The transverse-field Ising model on a triangulated polyhedron with 9 vertices, at Γ = 1

With Pauli matrices on 9 sites, H = C − Γ Σ Xᵢ and C = Σ J ZᵢZⱼ over 21 bonds:
J = 1 on the path 1–2–…–9, 1–5, 1–9, 2–4, 2–5, 2–8, 2–9, 3–7, 3–8, 4–7, 5–7, 5–9, 6–9, 7–9
Bound the lowest energy E₀.

Bounds are rounded outwards (lower ones down, upper ones up), and the values g(b) are rounded down before they are summed. Errors come from the printed bounds.

C is least, −7, in 30 configurations, such as {1,4,6,8} down, which frustrates 2–3, 2–5, 2–9, 3–7, 5–7, 5–9, 7–9. So −7 − 9×1 = −16 ≤ E₀ ≤ −9, the energy with every X = 1. Give each site half of its bonds' energy, of size at most ½Σ|J|. Xᵢ anticommutes with that, so E₀ ≥ −2×√(1² + 1.5²) − 3×√(1² + 2²) − 4×√(1² + 3²) ≥ −22.963. That ignores frustration. Sharing out only 0.15C, and bounding the rest by C's minimum, E₀ ≥ −0.85×7 − 2×√(1² + 0.225²) − 3×√(1² + 0.3²) − 4×√(1² + 0.45²) ≥ −15.519.

No off-diagonal element is positive, so E₀ ≥ min Hψ/ψ over configurations, for any ψ > 0 (Barta). Take ψ = r^(C/2) with r = 0.76. If flipping site i raises C by 2bᵢ, then Hψ/ψ = Σ g(bᵢ) with g(b) = −b/2 − 0.76ᵇ, which is at least −3.193 at b = 6, −2.334 at 4, −1.939 at 3, −1.578 at 2, −1.26 at 1, −1 at 0, −0.816 at −1, −0.732 at −2, −0.779 at −3, −0.998 at −4, −2.19 at −6. The worst configuration at each value of C:
C | configurations | down spins of the worst | Hψ/ψ
−7 | 30 | {1,4,6,8} | 2g(4) + 2g(3) + 5g(0) ≥ −13.546
−5 | 64 | {1,2,7} | g(6) + g(4) + g(1) + 5g(0) + g(−1) ≥ −12.603
−3 | 98 | {2,7} | 2g(6) + 3g(0) + 2g(−1) + 2g(−2) ≥ −12.482
−1 | 100 | {1,4,8} | 2g(4) + g(3) + 2g(0) + 3g(−2) + g(−3) ≥ −11.582
1 | 68 | {3,5} | g(6) + g(4) + g(0) + 2g(−1) + 3g(−2) + g(−4) ≥ −11.353
3 | 64 | {2,6} | g(6) + g(3) + g(−1) + 5g(−2) + g(−4) ≥ −10.606
5 | 38 | {4,8} | 2g(4) + g(0) + 2g(−2) + 2g(−3) + 2g(−4) ≥ −10.686
7 | 24 | {1,3} | g(4) + g(3) + 3g(−2) + g(−3) + 3g(−4) ≥ −10.242
9 | 14 | {2} | g(6) + g(−1) + 3g(−2) + g(−3) + 2g(−4) + g(−6) ≥ −11.17
13 | 6 | {3} | g(4) + 2g(−2) + 2g(−3) + 2g(−4) + 2g(−6) ≥ −11.732
15 | 4 | {1} | g(3) + g(−3) + 6g(−4) + g(−6) ≥ −10.896
21 | 2 | {} | 2g(−3) + 3g(−4) + 4g(−6) ≥ −13.312
So Barta's bound is E₀ ≥ −13.546.

The eigenvector certifies −12.01670 ≤ E₀ ≤ −12.01669. It has mean X ≈ 0.78, and weight ≈ 0.47 on the 30 minima of C. Optimized Barta and Rayleigh bounds, with sizes counted after symmetry, and errors from that upper end relative to the 3.01669 that it gains below −9:
  log ψ ∝ C (1 parameter): −13.539 (50%) and −11.877 (4.6%)
  a weight per bond (8 parameters): −13.342 (44%) and −11.905 (3.7%)
  + ZᵢZⱼ at distance 2 (16 parameters): −12.373 (12%) and −12.006 (0.35%)
  + any function of each bᵢ (29 parameters): −12.119 (3.4%) and −12.0149 (0.059%)
Minimizing ⟨H⟩ subject only to ⟨O†O⟩ ≥ 0 needs no enumeration. It gives −12.589 (19%; 53 moments) with O spanned by 1 and single Paulis, −12.582 (19%; 131 moments) with bond ZZ too and −12.045 (0.94%; 844 moments, 1 s) with all bond strings.

The two simple lower bounds at other fields, each retuned, with wC shared out among the sites and the rest bounded by C's minimum:
Γ | w | anticommutation ≥ | r | Barta ≥ | E₀ ≤
0.25 | 0.05 | −9.15 | 0.61 | −8.44 | −7.83
3 | 0.45 | −32.56 | 0.877 | −29.60 | −28.34
10 | 1 | −92.58 | 0.9546 | −91.04 | −90.47